Orientation of HCP in 400 kV/cm and 80 GW/cm²

Treat HCP as a rigid linear rotor with B = 20.23 GHz. A static field of 400 kV/cm acts on its dipole of 0.33 D, and a nonresonant laser of 80 GW/cm², polarized along that field, acts on its polarizability anisotropy of 2.5 Å³ (B3LYP/def2-TZVPPD). The coupling is 0.5034 GHz per D·kV/cm and 0.3163 GHz per Å³·GW/cm². In units of B, rounded, with constants dropped and nuclear spin ignored,

H = J² − 3.28 cos θ − 3.13 cos²θ,

where θ is the angle between axis and field. The angular momentum J has projection M = 1 on the field. Bound the lowest energy E in this sector, and its ⟨cos θ⟩. All claims are about this model, not about experiment.

Bounds, including derived ones and the tabulated min U and max U, are rounded outwards (lower ones down, upper ones up). Slacks come from the printed numbers.

Put c = cos θ and write the state's θ dependence as (1 − c²)^(1/2)f(c). Then H takes f to −(1 − c²)f″ + 4cf′ + (2 − 3.28c − 3.13c²)f. Dropping the derivatives gives E ≥ −4.41, from c = 1. The field-free state f = 1 has ⟨c⟩ = 0 and ⟨c²⟩ = 0.2, so E ≤ 1.3740.

For f = exp(∫W dc) the local energy is

U = 2 − 3.28c − 3.13c² + 4cW − (1 − c²)(W′ + W²),

and Barta's inequalities put E between its least and greatest values on [−1, 1]. The least is concave in W, so finding a good polynomial W is a convex problem.

W = 0.82 gives U ≈ 1.328 − 2.458c², with minima −1.13 at c = ±1.

W = 0.88 + 0.473c gives U ≈ 0.7526 − 0.5925c − 0.2143c² + 0.8325c³ + 0.2237c⁴, with minima 0.522 at c = −1 and 0.520 at c = 0.52.

W = 0.9493 + 0.4433c − 0.1293c² gives U ≈ 0.65553 − 0.06585c + 0.03664c² + 0.18049c³ − 0.06569c⁴ − 0.11464c⁵ + 0.01672c⁶, with minima 0.6432 at c = −0.99, 0.6431 at c = 0.32 and 0.6432 at c = 1.

In the table, Ritz's upper bound uses a polynomial f of one degree more than W. Degree 25 gives E ≤ 0.65346187, which is 0.721 below the field-free state's energy. Slack is the distance from min U up to that bound, relative to 0.721. The moments are those of the dual optimum, an uncertified distribution on the lowest points of U.

degree of W | min U | slack | max U | Ritz | ⟨c⟩ | ⟨c²⟩ | time
0 | −1.2 | 257% | 1.33 | 0.82 | 0.000 | 1.000 | 30 ms
1 | 0.51 | 20% | 1.01 | 0.668 | 0.365 | 0.354 | 50 ms
2 | 0.643 | 1.5% | 0.676 | 0.65420 | 0.379 | 0.298 | 70 ms
3 | 0.65254 | 0.13% | 0.80 | 0.653485 | 0.367 | 0.296 | 100 ms
5 | 0.653404 | 0.0080% | 0.6580 | 0.65346188 | 0.369 | 0.295 | 200 ms
7 | 0.6534570 | 0.00068% | 0.65367 | 0.65346187 | 0.369 | 0.295 | 200 ms

The state of degree 25 has ⟨c⟩ = 0.369 and ⟨c²⟩ = 0.295. Altogether 0.6534570 ≤ E ≤ 0.65346187, or about 13.22 GHz for HCP. Ritz's bound is at least as close as Barta's in every row. The constant W = 3.28/4 would make U flat, and the bound exact, if the cos²θ coupling were W² ≈ 0.672 in place of 3.13.

E is concave in the coupling x = 3.28 of cos θ, with slope −⟨cos θ⟩. Lower bounds on either side (each from its own W), with the Ritz bound at x (rounded up), therefore enclose the slope. W of degree 0 gives E ≥ −1.3 at x = −6.72 and E ≥ −5.1 at 13.28, so (−1.3 − 0.7)/10 ≤ ⟨cos θ⟩ ≤ (0.7 + 5.1)/10, or −0.20 ≤ ⟨cos θ⟩ ≤ 0.58. W of degree 1 gives E ≥ 1.29 at x = 0.28 and E ≥ −0.75 at 6.28, so (1.29 − 0.66)/3 ≤ ⟨cos θ⟩ ≤ (0.66 + 0.75)/3, or 0.21 ≤ ⟨cos θ⟩ ≤ 0.47. W of degree 7 gives E ≥ 0.657141 at x = 3.27 and E ≥ 0.649764 at 3.29, so (0.657141 − 0.653462)/0.01 ≤ ⟨cos θ⟩ ≤ (0.653462 − 0.649764)/0.01, or 0.3679 ≤ ⟨cos θ⟩ ≤ 0.3698. The mean dipole of HCP along the field is between 0.12140 and 0.12204 D.

Gaps and ratios use the printed bounds unless stated. Intermediate decimals and uncertified values are each rounded from full precision. The final lower bound is the table's at degree 7.